Bounding H² instead of H: the Majorana–Hubbard model on a graph of six sites and six bonds

The γᵢ are Hermitian, with γᵢγⱼ + γⱼγᵢ = 2δᵢⱼ, and act on 8 states, of both fermion parities. A string is a Hermitian product such as iγ₁γ₂, and squares to 1. Enclose the lowest eigenvalue E₀ of
  (a) H = −2iγ₁γ₂ − 2iγ₂γ₃ + 3iγ₂γ₄ + 3iγ₂γ₅ − 2iγ₄γ₆ − 2iγ₅γ₆ + γ₂γ₄γ₅γ₆
  (b) H = iγ₁γ₂ + iγ₂γ₃ + iγ₂γ₄ + iγ₂γ₅ + iγ₄γ₆ + iγ₅γ₆ + 2γ₂γ₄γ₅γ₆

Bounds are rounded outwards (lower ones down, upper ones up). Percentages come from the rounded numbers as printed.

(a) A sum Σ aP of mutually anticommuting strings squares to Σ a², so it is at least −√(Σ a²). Splitting the terms into such groups,
  −2iγ₁γ₂ − 2iγ₂γ₃ + 3iγ₂γ₄ + 3iγ₂γ₅ ≥ −√(4 + 4 + 9 + 9) = −√26
  −2iγ₄γ₆ − 2iγ₅γ₆ ≥ −√(4 + 4) = −2√2
  γ₂γ₄γ₅γ₆ ≥ −1
and E₀ ≥ −1 − 2√2 − √26 ≥ −8.9275.

In H², only commuting pairs leave cross terms:
  2(−2iγ₁γ₂)(−2iγ₄γ₆) = −8γ₁γ₂γ₄γ₆
  2(−2iγ₁γ₂)(−2iγ₅γ₆) = −8γ₁γ₂γ₅γ₆
  2(−2iγ₂γ₃)(−2iγ₄γ₆) = −8γ₂γ₃γ₄γ₆
  2(−2iγ₂γ₃)(−2iγ₅γ₆) = −8γ₂γ₃γ₅γ₆
  2(3iγ₂γ₄)(−2iγ₅γ₆) = 12γ₂γ₄γ₅γ₆
  2(3iγ₂γ₄)(γ₂γ₄γ₅γ₆) = −6iγ₅γ₆
  2(3iγ₂γ₅)(−2iγ₄γ₆) = −12γ₂γ₄γ₅γ₆
  2(3iγ₂γ₅)(γ₂γ₄γ₅γ₆) = 6iγ₄γ₆
  2(−2iγ₄γ₆)(γ₂γ₄γ₅γ₆) = −4iγ₂γ₅
  2(−2iγ₅γ₆)(γ₂γ₄γ₅γ₆) = 4iγ₂γ₄
So H² = 35 − 8γ₁γ₂γ₄γ₆ − 8γ₁γ₂γ₅γ₆ − 8γ₂γ₃γ₄γ₆ − 8γ₂γ₃γ₅γ₆ − 6iγ₅γ₆ + 6iγ₄γ₆ − 4iγ₂γ₅ + 4iγ₂γ₄. Shifting H cancels iγ₅γ₆: (H − 3/2)² = 149/4 − 8γ₁γ₂γ₄γ₆ − 8γ₁γ₂γ₅γ₆ + 6iγ₁γ₂ − 8γ₂γ₃γ₄γ₆ − 8γ₂γ₃γ₅γ₆ + 6iγ₂γ₃ − 3γ₂γ₄γ₅γ₆ − 5iγ₂γ₄ + 12iγ₄γ₆ − 13iγ₂γ₅.

Grouping again,
  6iγ₁γ₂ + 6iγ₂γ₃ − 3γ₂γ₄γ₅γ₆ ≤ √(36 + 36 + 9) = 9
  −5iγ₂γ₄ + 12iγ₄γ₆ − 8γ₁γ₂γ₅γ₆ − 8γ₂γ₃γ₅γ₆ ≤ √(25 + 144 + 64 + 64) = 3√33
  −13iγ₂γ₅ − 8γ₁γ₂γ₄γ₆ − 8γ₂γ₃γ₄γ₆ ≤ √(169 + 64 + 64) = 3√33
Thus (H − 3/2)² ≤ 185/4 + 6√33 and E₀ ≥ −7.4843.

For an upper bound, start from the uniform mixture with iγ₁γ₂ = iγ₄γ₆ = 1. With c = cos θ and s = sin θ, U = exp(iθG/2) has U†PU = cP + i·sPG if P anticommutes with G. Apply U in turn for
  G = iγ₁γ₅, c₁ = 3/5, s₁ = 4/5
  G = iγ₁γ₃, c₂ = 21/29, s₂ = −20/29
  G = iγ₁γ₄, c₃ = 12/13, s₃ = 5/13
Only products of the fixed strings have nonzero means in the starting state, so ⟨iγ₁γ₂⟩ = c₁c₂c₃ = 756/1885, ⟨iγ₂γ₃⟩ = −c₁s₂ = 12/29, ⟨iγ₂γ₄⟩ = −c₁c₂s₃ = −63/377, ⟨iγ₂γ₅⟩ = −s₁ = −4/5, ⟨iγ₄γ₆⟩ = c₃ = 12/13, ⟨iγ₅γ₆⟩ = 0, ⟨γ₂γ₄γ₅γ₆⟩ = −s₁c₃ = −48/65. This gives ⟨H⟩ = −2·(756/1885) − 2·(12/29) + 3·(−63/377) + 3·(−4/5) − 2·(12/13) − 48/65 ≤ −7.1156.

Hence −7.4843 ≤ E₀ ≤ −7.1156, a gap of 5.2% of the trial energy's depth below the spectrum's mean (at 0). Numerically (uncertified) E₀ ≈ −7.3467, so the upper bound has 63% of the slack.

(b) Grouping the terms,
  iγ₁γ₂ + iγ₂γ₃ + 2γ₂γ₄γ₅γ₆ ≥ −√(1 + 1 + 4) = −√6
  iγ₂γ₄ + iγ₂γ₅ ≥ −√(1 + 1) = −√2
  iγ₄γ₆ + iγ₅γ₆ ≥ −√(1 + 1) = −√2
and E₀ ≥ −2√2 − √6 ≥ −5.2780.

The cross terms are
  2(iγ₁γ₂)(iγ₄γ₆) = −2γ₁γ₂γ₄γ₆
  2(iγ₁γ₂)(iγ₅γ₆) = −2γ₁γ₂γ₅γ₆
  2(iγ₂γ₃)(iγ₄γ₆) = −2γ₂γ₃γ₄γ₆
  2(iγ₂γ₃)(iγ₅γ₆) = −2γ₂γ₃γ₅γ₆
  2(iγ₂γ₄)(iγ₅γ₆) = −2γ₂γ₄γ₅γ₆
  2(iγ₂γ₄)(2γ₂γ₄γ₅γ₆) = −4iγ₅γ₆
  2(iγ₂γ₅)(iγ₄γ₆) = 2γ₂γ₄γ₅γ₆
  2(iγ₂γ₅)(2γ₂γ₄γ₅γ₆) = 4iγ₄γ₆
  2(iγ₄γ₆)(2γ₂γ₄γ₅γ₆) = 4iγ₂γ₅
  2(iγ₅γ₆)(2γ₂γ₄γ₅γ₆) = −4iγ₂γ₄
So H² = 10 − 2γ₁γ₂γ₄γ₆ − 2γ₁γ₂γ₅γ₆ − 2γ₂γ₃γ₄γ₆ − 2γ₂γ₃γ₅γ₆ − 4iγ₅γ₆ + 4iγ₄γ₆ + 4iγ₂γ₅ − 4iγ₂γ₄. Shifting H cancels iγ₄γ₆ and iγ₂γ₅: (H − 2)² = 14 − 2γ₁γ₂γ₄γ₆ − 2γ₁γ₂γ₅γ₆ − 4iγ₁γ₂ − 2γ₂γ₃γ₄γ₆ − 2γ₂γ₃γ₅γ₆ − 4iγ₂γ₃ − 8γ₂γ₄γ₅γ₆ − 8iγ₅γ₆ − 8iγ₂γ₄.

Grouping again,
  −4iγ₁γ₂ − 4iγ₂γ₃ − 8iγ₂γ₄ ≤ √(16 + 16 + 64) = 4√6
  −2γ₁γ₂γ₄γ₆ − 2γ₂γ₃γ₄γ₆ − 8iγ₅γ₆ ≤ √(4 + 4 + 64) = 6√2
  −2γ₁γ₂γ₅γ₆ − 2γ₂γ₃γ₅γ₆ − 8γ₂γ₄γ₅γ₆ ≤ √(4 + 4 + 64) = 6√2
Thus (H − 2)² ≤ 14 + 12√2 + 4√6 and E₀ ≥ −4.3851.

For an upper bound, start from the uniform mixture with iγ₂γ₄ = iγ₅γ₆ = −1. Apply U in turn for
  G = γ₃γ₄γ₅γ₆, c₁ = 24/25, s₁ = −7/25
  G = γ₁γ₄γ₅γ₆, c₂ = 24/25, s₂ = 7/25
Then ⟨iγ₁γ₂⟩ = −c₁s₂ = −168/625, ⟨iγ₂γ₃⟩ = s₁ = −7/25, ⟨iγ₂γ₄⟩ = ⟨γ₂γ₄γ₅γ₆⟩ = −c₁c₂ = −576/625, ⟨iγ₂γ₅⟩ = ⟨iγ₄γ₆⟩ = 0, ⟨iγ₅γ₆⟩ = −1. This gives ⟨H⟩ = −168/625 − 7/25 − 576/625 − 1 + 2·(−576/625) = −4.3136.

Hence −4.3851 ≤ E₀ ≤ −4.3136, a gap of 1.7% of the trial energy's depth below the spectrum's mean (at 0). Numerically E₀ ≈ −4.3525, so the upper bound has 54% of the slack.